The Ising ferromagnet in a field on a two-dimensional net with coordination 2, 3 and 5, from its Lee–Yang zeros

The infinite net has sites A to E in each cell (r₁,r₂). The bonds are A–A(0,1), A–C(−1,0), A–E, A–E(0,−1), B–B(0,1), B–C, C–D, D–E, E–E(0,1) and their translates, where a bare letter means cell 0. Relative to all spins up, each bond of unlike spins has weight u = e^(−2βJ) = 1/2, and each down spin z = e^(−2βh) = 1/2. Bound p = lim (ln Z)/N per site.

Bounds, including that on the zeros' angle, are rounded outwards (lower ones down, upper ones up). Gaps come from the printed numbers.

By Lee and Yang all zeros lie at z = e^(iθ), so p is the mean of g(x) = ½ ln(1/4 + (1/2)x) over x = 2 − 2cos θ in [0, 4], and g's derivatives alternate in sign. The cluster expansion p = Σ bₖzᵏ gives cₖ = ⟨cos kθ⟩ = −k bₖ, and then ⟨x⟩ = 2 − 2c₁, ⟨x²⟩ = 6 − 8c₁ + 2c₂, and so on.

A cell has one site of coordination 2, two sites of coordination 3 and two sites of coordination 5, nine bonds, two triangles and two four-rings. Expanding the density of down spins on Weitz's tree of self-avoiding walks gives, per cell of five sites:
5b₁ = u² + 2u³ + 2u⁵, so c₁ = −9/80
5b₂ = u³ + (3/2)u⁴ − 2u⁶ − u⁷ + 3u⁸ − 5u¹⁰, so c₂ = −191/2560
5b₃ = u⁴ + 2u⁵ − (2/3)u⁶ − 9u⁷ + 2u⁸ + (35/3)u⁹ − 7u¹⁰ − u¹¹ + 5u¹² − 21u¹³ + (56/3)u¹⁵, so c₃ ≈ −0.04006
5b₄ = 2u⁵ + (7/2)u⁶ − 6u⁷ − (97/4)u⁸ + 18u⁹ + 44u¹⁰ − 24u¹¹ − 12u¹² − 16u¹³ − (75/2)u¹⁴ + 54u¹⁵ − (53/2)u¹⁶ − 28u¹⁷ + 134u¹⁸ − (165/2)u²⁰, so c₄ ≈ −0.02903
5b₅ = 5u⁶ + 5u⁷ − 25u⁸ − 52u⁹ + (356/5)u¹⁰ + 150u¹¹ − 69u¹² − 168u¹³ − 94u¹⁴ + (377/5)u¹⁵ + 133u¹⁶ − 165u¹⁷ + 213u¹⁸ + 225u¹⁹ − 399u²⁰ + 377u²¹ + 165u²² − 847u²³ + (2002/5)u²⁵, so c₅ ≈ −0.02171
The next cₖ are about −0.0158, −0.0111, −0.0140, −0.0174, −0.0198, −0.0212.

For k = 0, 1, …, the moments mₖ = ⟨xᵏ⟩ begin 1, 89/40, 8641/1280, 92405/4096, then about 79.0048, 284.412. The means of (4 − x)xᵏ begin 71/40, 2751/1280, 90999/20480, then about 11.2344, 31.6070. These means, and the rules and series below, use the unrounded cₖ.

A Gauss, Radau or Lobatto rule replaces the spectrum by a few weighted nodes with the same moments up to order K, fixing none, one or both ends of x's range as nodes. The others are the roots of a polynomial that is orthogonal under the weight which vanishes at those ends. The rule integrates a Hermite interpolant of g, whose remainder has one sign, so rules with a node at 0 give lower bounds and the others upper bounds.
K = 1: Lobatto gives (71/160) g(0) + (89/160) g(4) ≈ −0.3076 + 0.2255, so p ≥ −0.083.
   Gauss gives g(89/40), so p ≤ 0.155.
K = 2: Radau gives 0.26666 g(0) + 0.7333 g(3.034) ≈ −0.1848 + 0.2087, so p ≥ 0.023.
   Radau gives 0.6364 g(1.211) + 0.3636 g(4) ≈ −0.0497 + 0.1474, so p ≤ 0.098.
K = 3: Lobatto gives 0.18386 g(0) + 0.53792 g(2.0674) + 0.2782 g(4) ≈ −0.1274 + 0.0672 + 0.1128, so p ≥ 0.052.
   Gauss, from the roots of 2949376x² − 12352432x + 7573569, gives 0.4514 g(0.7460) + 0.5486 g(3.442) ≈ −0.1068 + 0.1861, so p ≤ 0.080.
K = 4: Radau, from the roots of x² − 5.0815x + 5.2783, gives 0.1369 g(0) + 0.4167 g(1.456) + 0.4464 g(3.626) ≈ −0.095 − 0.005 + 0.162, so p ≥ 0.062.
   Radau, from the roots of x² − 3.1800x + 1.3472, gives 0.34237 g(0.5033) + 0.43667 g(2.677) + 0.22096 g(4) ≈ −0.118 + 0.101 + 0.090, so p ≤ 0.073.

Gaps are relative to the last row's midpoint, p ≈ 0.0679, and K = 9 is skipped.
K | p ≥ | p ≤ | gap/p
5 | 0.0655 | 0.0699 | 6.5%
6 | 0.0669 | 0.0688 | 2.8%
7 | 0.06747 | 0.06827 | 1.2%
8 | 0.06771 | 0.06807 | 0.53%
10 | 0.067863 | 0.067935 | 0.11%
11 | 0.067884 | 0.067917 | 0.049%
These rules and 11 exact moments took 4 s. Up to K = 1 the lower rules don't beat the trivial p ≥ 0. The cluster expansion begins 9/160 + 191/20480 + 547/327680 + 76091/167772160 ≈ 0.06770. Over a range of z, until the bounds grow wide, K = 8 gives:
z | p ≥ | p ≤
1/10 | 0.011637 | 0.011638
1/4 | 0.030698 | 0.030699
1/2 | 0.06771 | 0.06807
3/4 | 0.108 | 0.121

The magnetization is M = ⟨(3/4)/(1/4 + (1/2)x)⟩. That function's derivatives have the opposite signs, so the K = 11 rules swap sides and give 0.83393 ≤ M ≤ 0.83470. The lowest node of the upper rule for p, x = 0.101, proves that zeros come within 0.320 radians of z = 1.